Raising a lower bound for paired electrons, a few operators at a time: 8 electrons in 7 orbitals of the molecule CC=NN

The molecule C₂H₆N₂ (SMILES CC=NN, with its heavy atoms numbered from the left). Bond lengths in Å: C2–N3 1.26; N3–N4 1.35; N4–H10 1.01. We keep 8 electrons in 7 localized RHF/6-31G orbitals, and freeze the other 24. Filled in the mean field: 1 = σ(N3–N4), 2 = σ(N4–H10), 3 = sp(N4), 4 = π(C2–N3). Empty: 5 = π*(C2–N3), 6 = σ*(N4–H10), 7 = σ*(N3–N4).

We keep only the states in which every orbital is empty or holds a pair (seniority zero), so that each orbital is a pseudospin. Let b_p remove the pair from orbital p, and n_p = b_p†b_p. Operators on different orbitals commute, b_p b_p = 0 and b_p b_p† = 1 − n_p. Then H = Σ ε_p n_p + Σ_(p<q) [V_pq n_p n_q + K_pq (b_p†b_q + b_q†b_p)], where ε is the energy of a pair, V the repulsion of two pairs and K the exchange integral. It is defined by these rounded values, in millihartree, and any others are zero.
ε1 = −8205, ε2 = −7321, ε3 = −6787, ε4 = −5117, ε5 = −4529, ε6 = −5098, ε7 = −6116
V12 = 1837, V13 = 2022, V14 = 1648, V15 = 1720, V16 = 1716, V17 = 2530, V23 = 2061, V24 = 973, V25 = 1037, V26 = 2386, V27 = 1880, V34 = 1102, V35 = 1143, V36 = 1927, V37 = 2059, V45 = 1693, V46 = 927, V47 = 1682, V56 = 985, V57 = 1762, V67 = 1759
K12 = 21, K13 = 37, K14 = 19, K15 = 18, K16 = 18, K17 = 192, K23 = 44, K24 = 1, K25 = 4, K26 = 171, K27 = 26, K34 = 8, K35 = 31, K36 = 26, K37 = 30, K45 = 155, K46 = 1, K47 = 15, K56 = 3, K57 = 22, K67 = 21

E₀ is the lowest energy of this H for 4 pairs. Leaving out states can only raise the energy, so a lower bound for this H is not one for the whole active space. ⟨H⟩ is linear in the moments, the expectation values of normal-ordered products. As H is real, we can take the state to be real, so that a product and its adjoint have the same moment. Minimizing ⟨H⟩ over all values of the moments that meet a chosen set of necessary conditions is a semidefinite program, and gives a lower bound (the moment or sum-of-squares hierarchy, or bootstrap).

The conditions that we impose are:
- Products of occupations have the moments of some probability distribution over determinants with 4 pairs. Any other moment has the box bounds ±0.5.
- The square O†O has ⟨O†O⟩ ≥ 0 for every real combination O of the operators in a chosen basis, so that their moment matrix ⟨A†B⟩ is positive semidefinite. The basis can hold products of b, b† and n on up to two orbitals. The matrix has a block for each change in the number of pairs: b (with nb), b† (with nb†), b†b (with 1, n and nn), bb and b†b†. A moment enters the program when it first appears in H or in a condition, so a larger basis can bring new unknowns. So we test a candidate on the known part of its matrix, leaving out the operators whose products with it are new moments.

This H is small enough to diagonalize, so we do that first. To make a trial state, we take the main kets of the exact lowest state, and optimize and round their amplitudes. This trial state, which we don't normalize, gives an upper bound. Its kets list the orbitals that hold a pair.
ψ = 500|1 2 3 4⟩ − 97|1 2 3 5⟩ − 44|1 3 4 6⟩ − 43|2 3 4 7⟩ − 9|1 2 4 5⟩ + 9|1 3 5 6⟩ − 8|1 2 4 7⟩ + 8|2 3 5 7⟩ − 7|1 2 4 6⟩ − 4|1 3 4 7⟩ + 4|3 4 6 7⟩ − 3|2 3 4 5⟩ − 3|1 2 3 7⟩ − 2|2 3 4 6⟩ + 2|1 2 5 7⟩
Its energy is U ≈ −17850.466, and its correlation energy, counted from its first ket, is 63. The orbitals hold 1.99, 1.98, 2.00, 1.93, 0.07, 0.02 and 0.02 electrons, each rounded separately. By the gap we mean U minus the lower bound, and by a gain or loss a rise or fall of the lower bound. We also use E₀ to judge our progress and decide when to stop.

We start with an empty basis. The bound is then −18650.

At each step we look for single operators or small groups that would rule out the current minimizer, and shortlist them, mainly by cheap estimates that use ψ. We try each candidate by solving again, and keep the one that raises the bound most per operator. Those that we show or work through are picked afterwards: the winner, and a sample that favours large gains and violations. Choices are made before rounding, and ties or very near ties are broken arbitrarily. Gains, losses and computed bounds follow from the rounded gaps, so a very small gain or loss shows as zero. Moments, matrix entries, weights and other diagnostics are each rounded from unrounded values, so they can disagree in the last digits, or show as zero when small. Numbers are computed in floating point unless they are called proved. Proved bounds are rounded outwards, and the windows between them come from the printed numbers, as do percentages. By the minimizer we mean the optimal moments, taken near their analytic centre if they aren't unique.

In tables, O combines the new operators, and perhaps some already in the basis, so that its square has a negative average at the minimizer.

Steps 1 to 10, showing only what we keep:
step | gap | add | O | ⟨O†O⟩ | in ψ | gain
1 | 800 | n1, b1†b7 | b1†b7 + 0.4 n1 | −0.24 | 0.10 | 176
2 | 624 | n2, b2†b6 | b2†b6 + 0.4 n2 | −0.24 | 0.10 | 156
3 | 468 | n4, b4†b5 | b4†b5 + 0.4 n4 | −0.24 | 0.041 | 125
4 | 343 | b2†b3 | b2†b3 + 0.4 n2 | −0.23 | 0.17 | 35
5 | 308 | b1†b3 | b1†b3 + 0.4 n1 | −0.23 | 0.17 | 31
6 | 276.9 | b3†b7 | b3†b7 + 0.4 n1 | −0.24 | 0.15 | 30.0
7 | 246.9 | b2†b1 | b2†b1 + 0.8 n2 − 0.5 n1 | −0.69 | 0.10 | 26.3
8 | 220.6 | b3†b6 | b3†b6 + 0.4 n2 | −0.24 | 0.15 | 25.9
9 | 194.7 | b2†b7 | b2†b7 + 0.4 n2 | −0.24 | 0.15 | 23.9
10 | 170.8 | b6†b7 | b6†b7 + 0.4 n2 | −0.24 | 0.17 | 21.9

The dual solution is a certificate: it writes ⟨H⟩ as the bound plus nonnegative terms, such as weighted squares. A term's slack is its value in ψ, so the slacks add up to the gap and show where the bound, or ψ, falls short. In a tight certificate, an operator's square can therefore have a large weight only if the operator nearly annihilates ψ. A certificate's split into squares isn't unique, so squares that we quote in different places can come from different splits.

Step 11. The gap is 148.9. We try 29 candidates, and show 10.
(a) The minimizer has ⟨b4†b7⟩ = −0.5 (−0.01 in ψ; coefficient 30 in ⟨H⟩, counting every term with this moment), ⟨n4⟩ = 0.96, ⟨n7⟩ = 0.01 and ⟨n4n7⟩ = 0.01. For O = b4†b7 + 0.4 n4,
⟨O†O⟩ = [⟨n7⟩ − ⟨n4n7⟩] + 0.16⟨n4⟩ + 0.8⟨b4†b7⟩ = 0.00 + 0.15 − 0.40 = −0.25, against 0.15 in ψ.
Adding b4†b7 would bring in 12 new moments, and constrain ⟨b5†b7⟩ and ⟨b4†b7⟩, whose box-bound terms have slack 22 + 15 = 37. It gains 13.0.
(b) The minimizer has ⟨b1†b4⟩ = −0.5 (0.00 in ψ; coefficient 38 in ⟨H⟩), ⟨n1⟩ = 0.99 and ⟨n1n4⟩ = 0.96. For O = b1†b4 + 0.7 n1 − 0.5 n4,
⟨O†O⟩ = [⟨n4⟩ − ⟨n1n4⟩] + 0.49⟨n1⟩ + 0.25⟨n4⟩ + 1.4⟨b1†b4⟩ − 0.7⟨n1n4⟩ = 0.00 + 0.49 + 0.24 − 0.70 − 0.67 = −0.64, against 0.067 in ψ.
Adding b1†b4 would bring in 9 new moments, and constrain ⟨b1†b4⟩, ⟨b4†b7⟩ and ⟨b3†b4⟩, whose box-bound terms have slack 19 + 15 + 8 = 42. It gains 18.4.
(c) The minimizer has ⟨b1†b6⟩ = −0.5 (0.00 in ψ; coefficient 36 in ⟨H⟩), ⟨n6⟩ = 0.01 and ⟨n1n6⟩ = 0.01. For O = b1†b6 + 0.4 n1,
⟨O†O⟩ = [⟨n6⟩ − ⟨n1n6⟩] + 0.16⟨n1⟩ + 0.8⟨b1†b6⟩ = 0.00 + 0.16 − 0.40 = −0.24, against 0.16 in ψ.
Adding b1†b6 would bring in 5 new moments, and constrain ⟨b1†b6⟩, whose box-bound term has slack 18. It gains 18.6.
Gains from other candidates: b1†b5 → 15.6; b2†b4 → 1.0; b4†b1 → 17.8; b6†b1 → 15.1; n3n4 → 3.9; b3, b5 and b7 → 40.1; b3†, b4† and b5† → 35.9.
We keep b1†b6. The new certificate has b1†b6 in the square of b1†b6 + 0.2 b2†b3 − 0.12 b1†b3 + 0.11 b6†b7 + …, with weight 973.

Step 12. The gap is 130.3. We try 29 candidates, and show 10.
Terms with most slack, taking at most one from each block: 62(0.5 + ⟨b3†b5⟩) has 30; 44(0.5 + ⟨b5†b7⟩) has 22; 38(0.5 + ⟨b1†b4⟩) has 19.
(a) The minimizer has ⟨b2†b4⟩ = −0.5 (0.00 in ψ; coefficient 2 in ⟨H⟩), ⟨n2⟩ = 0.99, ⟨n4⟩ = 0.96 and ⟨n2n4⟩ = 0.96. For O = b2†b4 + 0.4 n2,
⟨O†O⟩ = [⟨n4⟩ − ⟨n2n4⟩] + 0.16⟨n2⟩ + 0.8⟨b2†b4⟩ = 0.00 + 0.16 − 0.40 = −0.24, against 0.17 in ψ.
Adding b2†b4 would bring in 11 new moments, and constrain ⟨b1†b4⟩, ⟨b4†b7⟩, ⟨b3†b4⟩, ⟨b2†b4⟩ and ⟨b4†b6⟩, whose box-bound terms have slack 19 + 15 + 8 + 1 + 1 = 44. It gains 0.9. The new minimizer satisfies this square mainly by moving ⟨b2†b4⟩ from −0.5 to −0.01.
(b) The minimizer has ⟨b1†b4⟩ = −0.5 (0.00 in ψ; coefficient 38 in ⟨H⟩), ⟨n1⟩ = 0.99 and ⟨n1n4⟩ = 0.96. For O = b1†b4 + 0.7 n1 − 0.5 n4,
⟨O†O⟩ = [⟨n4⟩ − ⟨n1n4⟩] + 0.49⟨n1⟩ + 0.25⟨n4⟩ + 1.4⟨b1†b4⟩ − 0.7⟨n1n4⟩ = 0.00 + 0.49 + 0.24 − 0.70 − 0.67 = −0.64, against 0.067 in ψ.
Adding b1†b4 would bring in 10 new moments, and constrain ⟨b1†b4⟩, ⟨b4†b7⟩, ⟨b3†b4⟩ and ⟨b4†b6⟩, whose box-bound terms have slack 19 + 15 + 8 + 1 = 43. It gains 18.3.
Gains from other candidates: b1†b5 → 15.5; b3†b1 → 5.5; n3 → 4.9; b4†b1 → 17.7; n5 and b5†b7 → 21.1; b3, b5 and b7 → 40.1; b3†, b4† and b5† → 35.8; n5b7† and n7b5† → 21.1.
We keep b1†b4.

Step 13. The gap is 112.0. We try 31 candidates, and show 12.
(a) The minimizer has ⟨b4†b7⟩ = −0.50 (−0.01 in ψ; coefficient 30 in ⟨H⟩), ⟨n4⟩ = 0.96, ⟨n7⟩ = 0.01 and ⟨n4n7⟩ = 0.01. For O = b4†b7 + 0.4 n4,
⟨O†O⟩ = [⟨n7⟩ − ⟨n4n7⟩] + 0.16⟨n4⟩ + 0.8⟨b4†b7⟩ = 0.00 + 0.15 − 0.40 = −0.25, against 0.15 in ψ.
Adding b4†b7 would bring in 10 new moments, and constrain ⟨b5†b7⟩ and ⟨n1b4†b7⟩, whose box-bound terms have slack 22 + 15 = 37. It gains 14.1.
(b) The minimizer has ⟨b5†b7⟩ = −0.5 (0.00 in ψ; coefficient 44 in ⟨H⟩), ⟨n5⟩ = 0.04 and ⟨n5n7⟩ = 0. For O = b7†b5 + n7,
⟨O†O⟩ = [⟨n5⟩ − ⟨n5n7⟩] + ⟨n7⟩ + 2⟨b5†b7⟩ = 0.04 + 0.01 − 1.00 = −0.95, against 0.05 in ψ.
Adding b7†b5 and n7 would bring in 12 new moments, and constrain ⟨b5†b7⟩, whose box-bound term has slack 22. They gain 23.2, and separately they gain 0.0 and 1.5.
(c) The minimizer has ⟨b1†b5⟩ = −0.5 (−0.01 in ψ; coefficient 36 in ⟨H⟩), ⟨n1⟩ = 0.99 and ⟨n1n5⟩ = 0.04. For O = b1†b5 + 0.4 n1,
⟨O†O⟩ = [⟨n5⟩ − ⟨n1n5⟩] + 0.16⟨n1⟩ + 0.8⟨b1†b5⟩ = 0.00 + 0.16 − 0.40 = −0.24, against 0.15 in ψ.
Adding b1†b5 would bring in 12 new moments, and constrain ⟨b3†b5⟩, ⟨b5†b7⟩, ⟨b1†b5⟩ and ⟨b5†b6⟩, whose box-bound terms have slack 30 + 22 + 18 + 3 = 73. It gains 16.1.
Gains from other candidates: b2†b4 → 1.0; b3†b1 → 5.5; b3†b2 → 2.8; b3†b4 → 10.7; b4†b3 → 7.3; n5 and b5†b7 → 21.1; b3, b5 and b7 → 40.0; b5 and b7 → 21.1; n5b7† and n7b5† → 21.1.
We keep b1†b5.

Step 14. The gap is 95.9. We try 31 candidates, and show 14.
(a) The minimizer has ⟨n1b5†b7⟩ = −0.5 (0.00 in ψ; coefficient 0 in ⟨H⟩), ⟨n1⟩ = 0.99, ⟨n7⟩ = 0.01 and ⟨n5n7⟩ = 0.01. For O = b5†b7 + 0.4 n1,
⟨O†O⟩ = [⟨n7⟩ − ⟨n5n7⟩] + 0.16⟨n1⟩ + 0.8⟨n1b5†b7⟩ = 0.00 + 0.16 − 0.40 = −0.24, against 0.17 in ψ.
Adding b5†b7 would bring in 11 new moments, and constrain ⟨n1b5†b7⟩, whose box-bound term has slack 22. It gains 21.6.
(b) The minimizer has ⟨n1b3†b5⟩ = −0.5 (−0.02 in ψ; coefficient 0 in ⟨H⟩), ⟨n1n3⟩ = 0.99, ⟨n1n5⟩ = 0.03, ⟨n1n7⟩ = 0.00 and ⟨n1b3†b7⟩ = −0.02. For O = b1b5 + 0.9 b1b7 + 0.3 b1b3,
⟨O†O⟩ = ⟨n1n5⟩ + 0.81⟨n1n7⟩ + 0.09⟨n1n3⟩ + 1.8⟨n1b5†b7⟩ + 0.6⟨n1b3†b5⟩ + 0.54⟨n1b3†b7⟩ = 0.03 + 0.00 + 0.09 − 0.90 − 0.30 − 0.01 = −1.09, against 0.11 in ψ.
Adding b1b3, b1b5 and b1b7 would constrain ⟨n1b3†b5⟩ and ⟨n1b5†b7⟩, whose box-bound terms have slack 30 + 22 = 52. They gain 41.3.
(c) The minimizer has ⟨n5⟩ = 0.04 and ⟨n3n5⟩ = 0.04. For O = b3†b5 + 0.4 n1,
⟨O†O⟩ = [⟨n5⟩ − ⟨n3n5⟩] + 0.16⟨n1⟩ + 0.8⟨n1b3†b5⟩ = 0.00 + 0.16 − 0.40 = −0.24, against 0.15 in ψ.
Adding b3†b5 would bring in 11 new moments, and constrain ⟨n1b3†b5⟩, whose box-bound term has slack 30. It gains 30.7.
Gains from other candidates: b2†b4 → 1.0; b3†b1 → 5.2; n3 → 4.6; b3†b4 → 10.6; b4†b2 → 1.0; b4†b7 → 13.3; b5†b6 → 3.0; b6†b5 → 2.9; b7†b4 → 11.7; b7†b5 → 21.2; b3, n1b5 and n1b7 → 41.2.
We keep b3†b5. The new certificate has b3†b5 in the square of b3†b5 − 0.29 b1†b4 + 0.13 b1†b3 + 0.006 b3†b6 + …, with weight 521, and its cross terms with b3†b5 supply all of the coefficient 6 of ⟨b5†b6⟩ in ⟨H⟩.

Step 15. The gap is 65.2. We try 31 candidates, and show 6.
Terms with most slack: 44(0.5 + ⟨n1b5†b7⟩) has 22; 30(0.5 + ⟨n1b4†b7⟩) has 15; 16(0.5 + ⟨n1b3†b4⟩) has 8.
The off-diagonal moments that lower the minimizer's energy most, relative to ψ, are ⟨b5†b7⟩ = −0.49 (0.00 in ψ; coefficient 44 in ⟨H⟩), ⟨b4†b7⟩ = −0.50 (−0.01 in ψ; coefficient 30 in ⟨H⟩), ⟨b3†b4⟩ = −0.50 (0.00 in ψ; coefficient 16 in ⟨H⟩) and ⟨b1†b7⟩ = −0.096 (−0.085 in ψ; coefficient 384 in ⟨H⟩).
add | O | ⟨O†O⟩ | in ψ | gain
b2†b4 | b2†b4 + 0.4 n2 | −0.24 | 0.17 | 1.1
n3 | b2†b3 + 0.8 n2 − 0.8 n3 | −0.023 | 0.015 | 1.8
b5†b7 | b5†b7 + 0.4 n1 | −0.24 | 0.17 | 21.8
b7†b5 | b7†b5 + 0.4 n1 | −0.22 | 0.20 | 22.5
n1b5, n1b7 | n1b5 + n1b7 | −1.0 | 0.04 | 21.6
b1b4, b1b5, b1b7 | b1b7 + 0.9 b1b5 + 0.4 b1b4 | −1.3 | 0.05 | 37.1
We keep b7†b5.

Step 16. The gap is 42.7. We try 31 candidates, and show 12.
Terms with most slack: 30(0.5 + ⟨b4†b7⟩) has 15; 16(0.5 + ⟨n1b3†b4⟩) has 8; the square of b1†b7 + 0.73 b3†b6 + 0.7 b2†b3 + 0.67 b2†b7 + … with weight 173 has 6.
(a) The minimizer has ⟨n1b3†b4⟩ = −0.5 (0.00 in ψ; coefficient 0 in ⟨H⟩), ⟨b4†b7⟩ = −0.5 (−0.01 in ψ; coefficient 30 in ⟨H⟩), ⟨n1⟩ = 0.99, ⟨n4⟩ = 0.96, ⟨n7⟩ = 0.01, ⟨n1n3⟩ = 0.99 and ⟨n1b3†b7⟩ = −0.04. For O = b4† + 0.9 n1b3† + 0.3 b7†,
⟨O†O⟩ = [1 − ⟨n4⟩] + 0.81[⟨n1⟩ − ⟨n1n3⟩] + 0.09[1 − ⟨n7⟩] + 1.8⟨n1b3†b4⟩ + 0.6⟨b4†b7⟩ + 0.54⟨n1b3†b7⟩ = 0.04 + 0.00 + 0.09 − 0.90 − 0.30 − 0.02 = −1.09, against 0.12 in ψ.
Adding b4†, b7† and n1b3† would constrain ⟨b4†b7⟩ and ⟨n1b3†b4⟩, whose box-bound terms have slack 14.8 + 8.1 = 22.9. They gain 16.8.
(b) The minimizer has ⟨b4†b6⟩ = −0.50 (0.00 in ψ; coefficient 2 in ⟨H⟩), ⟨n6⟩ = 0.01 and ⟨n4n6⟩ = 0.01. For O = b4†b6 + 0.4 n4,
⟨O†O⟩ = [⟨n6⟩ − ⟨n4n6⟩] + 0.16⟨n4⟩ + 0.8⟨b4†b6⟩ = 0.00 + 0.15 − 0.40 = −0.25, against 0.15 in ψ.
Adding b4†b6 would bring in 13 new moments, and constrain ⟨n1b4†b6⟩, whose box-bound term has slack 1.0. It gains 0.9. The new minimizer satisfies this square mainly by moving ⟨b4†b6⟩ from −0.50 to −0.07.
(c) The minimizer has ⟨n4n7⟩ = 0.01. For O = b4†b7 + 0.4 n4,
⟨O†O⟩ = [⟨n7⟩ − ⟨n4n7⟩] + 0.16⟨n4⟩ + 0.8⟨b4†b7⟩ = 0.00 + 0.15 − 0.40 = −0.25, against 0.15 in ψ.
Adding b4†b7 would bring in 11 new moments, and constrain ⟨b4†b7⟩, whose box-bound term has slack 14.8. It gains 15.0.
Gains from other candidates: b2†b4 → 1.1; b3†b4 → 8.7; b6†b5 → 3.2; b7†b4 → 13.2; n1n3 → 1.7; n3n7 → 1.9; n1b3† and n1b4† → 7.8; n1b4† and n4b3† → 7.9; b3†b5†, b4†b5† and b5†b7† → 23.7.
We keep b4†b7. The new certificate has b4†b7 in the square of b1†b4 − 0.91 b1†b6 − 0.77 b4†b7 − 0.07 n4 + …, with weight 236, and its cross terms with b4†b7 supply 25 of the coefficient 30 of ⟨b4†b7⟩ in ⟨H⟩.

Step 17. The gap is 27.73. We try 32 candidates, and show 10.
(a) The minimizer has ⟨n1b3†b4⟩ = −0.5 (0.00 in ψ; coefficient 0 in ⟨H⟩), ⟨n1⟩ = 0.99, ⟨n4⟩ = 0.96 and ⟨n3n4⟩ = 0.96. For O = b3†b4 + 0.4 n1,
⟨O†O⟩ = [⟨n4⟩ − ⟨n3n4⟩] + 0.16⟨n1⟩ + 0.8⟨n1b3†b4⟩ = 0.00 + 0.16 − 0.40 = −0.24, against 0.16 in ψ.
Adding b3†b4 would bring in 9 new moments, and constrain ⟨n1b3†b4⟩, whose box-bound term has slack 8.1. It gains 8.64.
(b) The minimizer has ⟨n4b5†b7⟩ = −0.059 (0.00 in ψ; coefficient 0 in ⟨H⟩), ⟨n5⟩ = 0.04, ⟨n4n7⟩ = 0.008 and ⟨n5n7⟩ = 0.00. For O = n4n7 + 0.8 b7†b5,
⟨O†O⟩ = ⟨n4n7⟩ + 0.64[⟨n5⟩ − ⟨n5n7⟩] + 1.6⟨n4b5†b7⟩ = 0.008 + 0.026 − 0.094 = −0.060, against 0.032 in ψ.
Adding n4n7 would bring in 9 new moments. It gains 1.40.
Gains from other candidates: b2†b4 → 1.25; n3 → 2.37; b4†b3 → 7.67; b6†b5 → 3.14; n1n3 → 1.59; n2n3 → 2.63; b3b5 and b3b6 → 2.91; b3†b5† and b4†b5† → 8.13.
We keep b3†b4. The new certificate has b3†b4 in the square of b4†b5 − 0.76 b3†b4 + 0.27 b4†b7 + 0.26 n4 + …, with weight 329.

Step 18. The gap is 19.09. We try 30 candidates, and show 10.
Terms with most slack: the square of b3†b5 + 0.96 b1†b7 + 0.96 b3†b6 + 0.92 b2†b3 + … with weight 120 has 5.4; 8.0(0.5 + ⟨b2†b5⟩) has 4.0; 6.0(0.5 + ⟨n3b5†b6⟩) has 3.0.
(a) The minimizer has ⟨b5†b7⟩ = −0.060 (0.00 in ψ; coefficient 44 in ⟨H⟩), ⟨n5⟩ = 0.04, ⟨n7⟩ = 0.009 and ⟨n5n7⟩ = 0.00. For O = n7 + 0.8 b7†b5,
⟨O†O⟩ = ⟨n7⟩ + 0.64[⟨n5⟩ − ⟨n5n7⟩] + 1.6⟨b5†b7⟩ = 0.009 + 0.026 − 0.096 = −0.061, against 0.034 in ψ.
Adding n7 would bring in the new moments ⟨n7b1†b5⟩, ⟨n7b3†b5⟩ and ⟨n7b4†b5⟩. It gains 3.43.
(b) The minimizer has ⟨b2†b4⟩ = −0.5 (0.00 in ψ; coefficient 2 in ⟨H⟩), ⟨n2⟩ = 0.99, ⟨n4⟩ = 0.96 and ⟨n2n4⟩ = 0.95. For O = b2†b4 + 0.7 n2 − 0.5 n4,
⟨O†O⟩ = [⟨n4⟩ − ⟨n2n4⟩] + 0.49⟨n2⟩ + 0.25⟨n4⟩ + 1.4⟨b2†b4⟩ − 0.7⟨n2n4⟩ = 0.01 + 0.49 + 0.24 − 0.70 − 0.67 = −0.63, against 0.065 in ψ.
Adding b2†b4 would bring in 5 new moments, and constrain ⟨b2†b4⟩, whose box-bound term has slack 1.0. It gains 2.08.
(c) The minimizer has ⟨n1b5†b6⟩ = −0.50 (0.00 in ψ; coefficient 0 in ⟨H⟩), ⟨n1⟩ = 0.99 and ⟨n5n6⟩ = 0.00. For O = b6†b5 + 0.4 n1,
⟨O†O⟩ = [⟨n5⟩ − ⟨n5n6⟩] + 0.16⟨n1⟩ + 0.8⟨n1b5†b6⟩ = 0.04 + 0.16 − 0.40 = −0.20, against 0.20 in ψ.
Adding b6†b5 would bring in 8 new moments. It gains 3.62.
Gains from other candidates: b2†b5 → 3.48; b4†b2 → 0.99; n5 → 2.98; b5 and n3b6 → 2.89; b6 and n3b5 → 2.88; n5b6† and n6b5† → 2.88; b3b5 and b3b6 → 2.89.
We keep b6†b5.

Step 19. The gap is 15.47. We try 31 candidates, and show 12.
(a) The minimizer has ⟨b2†b5⟩ = −0.5 (0.00 in ψ; coefficient 8 in ⟨H⟩), ⟨n2⟩ = 0.99 and ⟨n5⟩ = 0.04. For O = b5 + 0.4 b2,
⟨O†O⟩ = ⟨n5⟩ + 0.16⟨n2⟩ + 0.8⟨b2†b5⟩ = 0.04 + 0.16 − 0.40 = −0.20, against 0.20 in ψ.
Adding b2 and b5 gains 2.34.
(b) The minimizer has ⟨b2†b4⟩ = −0.5 (0.00 in ψ; coefficient 2 in ⟨H⟩), ⟨n4⟩ = 0.96 and ⟨n2n4⟩ = 0.95. For O = b2†b4 + 0.7 n2 − 0.5 n4,
⟨O†O⟩ = [⟨n4⟩ − ⟨n2n4⟩] + 0.49⟨n2⟩ + 0.25⟨n4⟩ + 1.4⟨b2†b4⟩ − 0.7⟨n2n4⟩ = 0.01 + 0.49 + 0.24 − 0.70 − 0.67 = −0.63, against 0.065 in ψ.
Adding b2†b4 would bring in 5 new moments. It gains 2.83.
Gains from other candidates: the constant and b5†b2 → 5.14; b2†b5 → 3.80; b3†b1 → 3.30; b3†b2 → 2.15; b4†b2 → 1.00; n5 → 2.65; n1n7 → 1.62; n6n7 → 0.84; b2†, n2b4† and n2b5† → 4.36; b2†b7† and b4†b7† → 0.97.
We keep b2†b5. The new certificate has b2†b5 in the square of b2†b5 + 0.54 b2†b3 + 0.24 b2†b6 + 0.11 n2 + …, with weight 35, and its cross terms with b2†b5 supply all of the coefficient 8 of ⟨b2†b5⟩ in ⟨H⟩.

If a square averages to −v at the minimizer, forcing it up to zero should raise the bound by about kv²/2, where k is its stiffness. A new operator often gains more than that, since it allows other squares too. One extra solve gives the stiffness of every square: 1/k = gᵀ(∇²Φ)⁻¹g, where g is the gradient of that average with respect to the independent moments, and Φ = −μ Σ log det is the interior-point solver's barrier, summed over the blocks and scalar inequalities, at the central path's point with μ = gap/200. These estimates can be a poor guide, so we leave them out at steps where box bounds account for much of the gap, and out of a step's table, or its set of worked examples, if that has an estimate far above the gap.

Step 20. The gap is 11.67. We try 31 candidates, and show 8.
(a) The minimizer has ⟨b2†b4⟩ = −0.5 (0.00 in ψ; coefficient 2 in ⟨H⟩), ⟨n2⟩ = 0.99, ⟨n4⟩ = 0.96 and ⟨n2n4⟩ = 0.95. For O = b4†b2 + 0.8 n4 − 0.6 n2,
⟨O†O⟩ = [⟨n2⟩ − ⟨n2n4⟩] + 0.64⟨n4⟩ + 0.36⟨n2⟩ + 1.6⟨b2†b4⟩ − 0.96⟨n2n4⟩ = 0.04 + 0.61 + 0.36 − 0.80 − 0.91 = −0.70, against 0.092 in ψ.
Adding b4†b2 would bring in 10 new moments, and give the enlarged matrix the lowest eigenvalue −0.36, whose eigenvector's square has stiffness 110, which suggests a gain of 7.1. It gains 1.00.
(b) For O = b2†b4 + 0.7 n2 − 0.5 n4,
⟨O†O⟩ = [⟨n4⟩ − ⟨n2n4⟩] + 0.49⟨n2⟩ + 0.25⟨n4⟩ + 1.4⟨b2†b4⟩ − 0.7⟨n2n4⟩ = 0.01 + 0.49 + 0.24 − 0.70 − 0.67 = −0.63, against 0.065 in ψ.
Adding b2†b4 would bring in 5 new moments, and give eigenvalue −0.37 and stiffness 110, so we expect 7.5. It gains 3.05.
(c) For O = n2b4† + n4b2†,
⟨O†O⟩ = [⟨n2⟩ − ⟨n2n4⟩] + [⟨n4⟩ − ⟨n2n4⟩] + 2⟨b2†b4⟩ = 0.04 + 0.01 − 1.00 = −0.95, against 0.04 in ψ.
Adding n2b4† and n4b2† would give eigenvalue −0.48 and stiffness 72, so we expect 8.3. They gain 0.97.
Gains from other candidates: b3†b1 → 3.00; b5†b4 → 1.97; n7 → 2.87; n1n3 → 2.23; b2†b5† and b4†b5† → 1.02.
We keep b2†b4.

Step 21. The gap is 8.62. We try 31 candidates, and show 9.
Terms with most slack: the square of b3†b5 + b2†b7 + 0.93 b6†b7 + 0.92 b1†b7 + … with weight 99 has 3.2; 2.0(0.5 + ⟨n1b4†b6⟩) has 1.0.
(a) The minimizer has ⟨n3b4†b6⟩ = −0.50 (0.00 in ψ; coefficient 0 in ⟨H⟩), ⟨n2b4†b6⟩ = −0.50 (0.00 in ψ; coefficient 0 in ⟨H⟩), ⟨n4⟩ = 0.96, ⟨n2n6⟩ = 0, ⟨n3n6⟩ = 0.01, ⟨n4n6⟩ = 0.01 and ⟨n2n3n6⟩ = 0. For O = n2n6 + n3n6 + 0.7 b6†b4,
⟨O†O⟩ = ⟨n2n6⟩ + ⟨n3n6⟩ + 0.49[⟨n4⟩ − ⟨n4n6⟩] + 2⟨n2n3n6⟩ + 1.4⟨n2b4†b6⟩ + 1.4⟨n3b4†b6⟩ = 0.00 + 0.01 + 0.47 + 0.00 − 0.70 − 0.70 = −0.92, against 0.48 in ψ.
Adding b6†b4, n2n6 and n3n6 would bring in 34 new moments, and give eigenvalue −0.49 and stiffness 12, so we expect 1.4. They gain 3.04, and separately they gain 1.72, 1.64 and 0.48.
(b) The minimizer has ⟨n5b6†b7⟩ = 0.015 (0.000 in ψ; coefficient 0 in ⟨H⟩) and ⟨n2b6†b7⟩ = −0.010 (0.001 in ψ; coefficient 0 in ⟨H⟩). For A = b6†b7, B = n5, C = n2 and D = n4,
⟨A†A⟩ = ⟨n7⟩ − ⟨n6n7⟩ = 0.007
⟨A†B⟩ = ⟨n5b6†b7⟩ = 0.0151, ⟨B†B⟩ = ⟨n5⟩ = 0.044
⟨A†C⟩ = ⟨n2b6†b7⟩ = −0.0099, ⟨B†C⟩ = ⟨n2n5⟩ = 0.043, ⟨C†C⟩ = ⟨n2⟩ = 0.991
⟨A†D⟩ = ⟨n4b6†b7⟩ = −0.0042, ⟨B†D⟩ = ⟨n4n5⟩ = 0.002, ⟨C†D⟩ = ⟨n2n4⟩ = 0.949, ⟨D†D⟩ = ⟨n4⟩ = 0.957
So O = A − 0.7B + 0.6C − 0.54D has ⟨O†O⟩ = −0.014, against 0.013 in ψ.
Adding n5 would give eigenvalue −0.018 and stiffness 16000, so we expect 2.6. It gains 4.42.
Gains from other candidates: b3†b2 → 0.77; b4†b6 → 1.17; b5†b4 → 3.01; b5†b7 → 0.75; n1n5 → 1.63; n2b3† and n3b2† → 0.79; b2†b4† and b3†b4† → 1.27.
We keep n5. The new certificate has n5 in the square of b3†b4 − 0.94 n5 + 0.76 b4†b7 − 0.65 n4 + …, with weight 127.

Step 22. The gap is 4.20. We try 31 candidates, and show 7.
Off the diagonal, the energy is lowered most by ⟨b2†b6⟩ = −0.091 (−0.087 in ψ; coefficient 342 in ⟨H⟩), ⟨b1†b7⟩ = −0.0885 (−0.0852 in ψ; coefficient 384 in ⟨H⟩) and ⟨b2†b7⟩ = −0.027 (−0.008 in ψ; coefficient 52 in ⟨H⟩).
add | lowest eigenvector of the enlarged matrix | eigenvalue −v | eigenvector's square in ψ | k | kv²/2 | gain
b4†b6 | 0.9 b4†b6 + 0.3 b4†b5 + 0.2 n4 + 0.2 n1 + … | −0.27 | 0.18 | 67 | 2.4 | 1.08
b5†b4, b5†b6 | 0.8 b5†b6 + 0.4 b5†b4 + 0.3 n5 − 0.1 n4 + … | −0.25 | 0.11 | 98 | 3.1 | 1.26
b6†b4 | 0.7 n4 − 0.4 n1 − 0.4 n2 − 0.4 b6†b4 + … | −0.15 | 0.15 | 140 | 1.6 | 1.36
b6†b4, n2n6 | 0.7 n2n6 + 0.5 b6†b4 − 0.4 n4 + 0.3 n1 + … | −0.34 | 0.24 | 39 | 2.3 | 2.08
n1b4, n1b6 | 0.9 n1b6 + 0.4 n1b4 | −0.21 | 0.16 | 99 | 2.2 | 0.82
n1b6†, n6b4† | 0.9 n6b4† + 0.4 n1b6† | −0.21 | 0.15 | 100 | 2.2 | 0.99
b1b4, b1b6 | 0.9 b1b6 + 0.4 b1b4 | −0.21 | 0.16 | 99 | 2.2 | 0.82
We keep b6†b4. To see why b2†b4 and b6†b4 go together, note that b2†b4|1 3 4 6⟩ = b6†b4|1 2 3 4⟩. These kets have amplitudes −44 and 500 in ψ, so they cancel in b2†b4 + 0.088 b6†b4. Its square averages to 0.000066 in ψ, against 0.0075 for b2†b4 alone.

Step 23. The gap is 2.838. We try 31 candidates, and show 8.
Off the diagonal, the energy is lowered most by ⟨b2†b6⟩ = −0.092 (−0.087 in ψ; coefficient 342 in ⟨H⟩), ⟨b1†b7⟩ = −0.0878 (−0.0852 in ψ; coefficient 384 in ⟨H⟩), ⟨b2†b7⟩ = −0.022 (−0.008 in ψ; coefficient 52 in ⟨H⟩) and ⟨b2†b3⟩ = −0.006 (0.001 in ψ; coefficient 88 in ⟨H⟩).
add | eigenvector | −v | in ψ | k | kv²/2 | gain
1 | 0.5 b2†b3 − 0.4 n4 − 0.4 n5 + 0.5 + … | −0.0032 | 0.0021 | 110000 | 0.56 | 1.189
b6†b2 | 0.6 n2 + 0.5 b2†b3 − 0.4 n4 − 0.06 b6†b2 + … | −0.0025 | 0.0021 | 140000 | 0.44 | 0.412
n6 | 0.6 n6 + 0.5 b6†b7 + 0.4 b4†b5 + 0.3 n2 + … | −0.0059 | 0.0016 | 3600 | 0.063 | 0.666
n2n4 | 0.6 n2 − 0.5 n2n4 − 0.5 n5 + 0.4 b2†b3 + … | −0.0025 | 0.0019 | 250000 | 0.78 | 0.674
n2n6 | 0.7 n2n6 + 0.6 b6†b7 − 0.3 b2†b1 − 0.2 b2†b3 + … | −0.0078 | 0.00065 | 4600 | 0.14 | 0.720
b2†, b3†, b6† | 0.7 b2† + 0.7 b3† + 0.08 b6† | −0.0072 | 0.00049 | 48000 | 1.2 | 0.477
b1†b4†, b2†b4†, b3†b4† | 0.6 b3†b4† + 0.6 b2†b4† + 0.4 b1†b4† | −0.011 | 0.0002 | 43000 | 2.6 | 1.040
b2†b6†, b3†b6† | 0.7 b2†b6† + 0.7 b3†b6† | −0.0076 | 0.00042 | 46000 | 1.3 | 0.501
We keep the constant.

Steps 24 to 26, showing only what we keep:
step | gap | add | O | ⟨O†O⟩ | in ψ | gain
24 | 1.649 | n6 | b6†b7 + 0.9 n6 − 0.8 b2†b1 + 0.6 n2 − 0.6 | −0.012 | 0.0024 | 0.666
25 | 0.983 | n7 | b2†b1 − b6†b7 − 0.9 n7 − 0.8 n1 + 0.8 | −0.0013 | 0.00069 | 0.436
26 | 0.547 | b3†b1 | b3†b1 + 0.7 b2†b1 − 0.7 b6†b7 − 0.3 n7 | −0.0010 | 0.00076 | 0.190

With 29 operators added, the bound is −17850.823 and the gap is 0.357. We stop here to keep the program small.

Gains from completing one block: b†b → 0.271; b → 0.269; b† → 0.270; bb → 0.225; b†b† → 0.269.
Putting every allowed operator into the basis would leave a gap of 0.086.

To see which of the first 18 choices still matter, we take each out of the final basis in turn:
operators | gain when added | loss if removed now
n1, b1†b7 | 176 | 175.6
n2, b2†b6 | 156 | 156.2
n4, b4†b5 | 125 | 125.3
b2†b3 | 35 | 44.6
b1†b3 | 31 | 0.074
b3†b7 | 30.0 | 29.6
b2†b1 | 26.3 | 21.93
b3†b6 | 25.9 | 25.82
b2†b7 | 23.9 | 25.71
b6†b7 | 21.9 | 23.28
b1†b6 | 18.6 | 18.10
b1†b4 | 18.3 | 21.63
b1†b5 | 16.1 | 17.93
b3†b5 | 30.7 | 30.3
b7†b5 | 22.5 | 22.56
b4†b7 | 15.0 | 14.98
b3†b4 | 8.64 | 9.15
b6†b5 | 3.62 | 3.14

The sum-of-squares certificate for the conditions that we chose, rounded to rational numbers and verified in exact arithmetic, proves E₀ ≥ −17850.824. These are some of its main squares:
weight | operator | slack
1308 | b2†b6 + 0.4 b1†b7 + 0.35 b6†b7 − 0.32 b2†b1 + … | 0.033
996 | b1†b7 − 0.31 b6†b7 + 0.27 b2†b1 − 0.23 n7 + … | 0.024
747 | b1†b6 − 0.58 n6 − 0.57 n2 + 0.4 + … | 0.023
501 | b3†b4 − 0.27 b1†b5 − 0.16 n5 + 0.15 b6†b5 + … | 0.022
478 | n2 + 0.98 n6 + 0.45 n1 − 1.55 + … | 0.022
436 | b1†b4 + 0.45 b4†b7 − 0.43 b7†b5 + 0.3 + … | 0.015
Note that n2|1 2 3 4⟩ = |1 2 3 4⟩. So this ket of ψ is annihilated by n2 − 1. Its square averages to 0.008 in ψ, against 1.0 for n2 alone.

With the trial state, we have proved −17850.824 ≤ E₀ ≤ −17850.466, a window of 0.358, or 0.57% of ψ's correlation energy. Our earlier diagonalization gave E₀ ≈ −17850.553, so the lower bound is off by 0.271 and the upper by 0.087.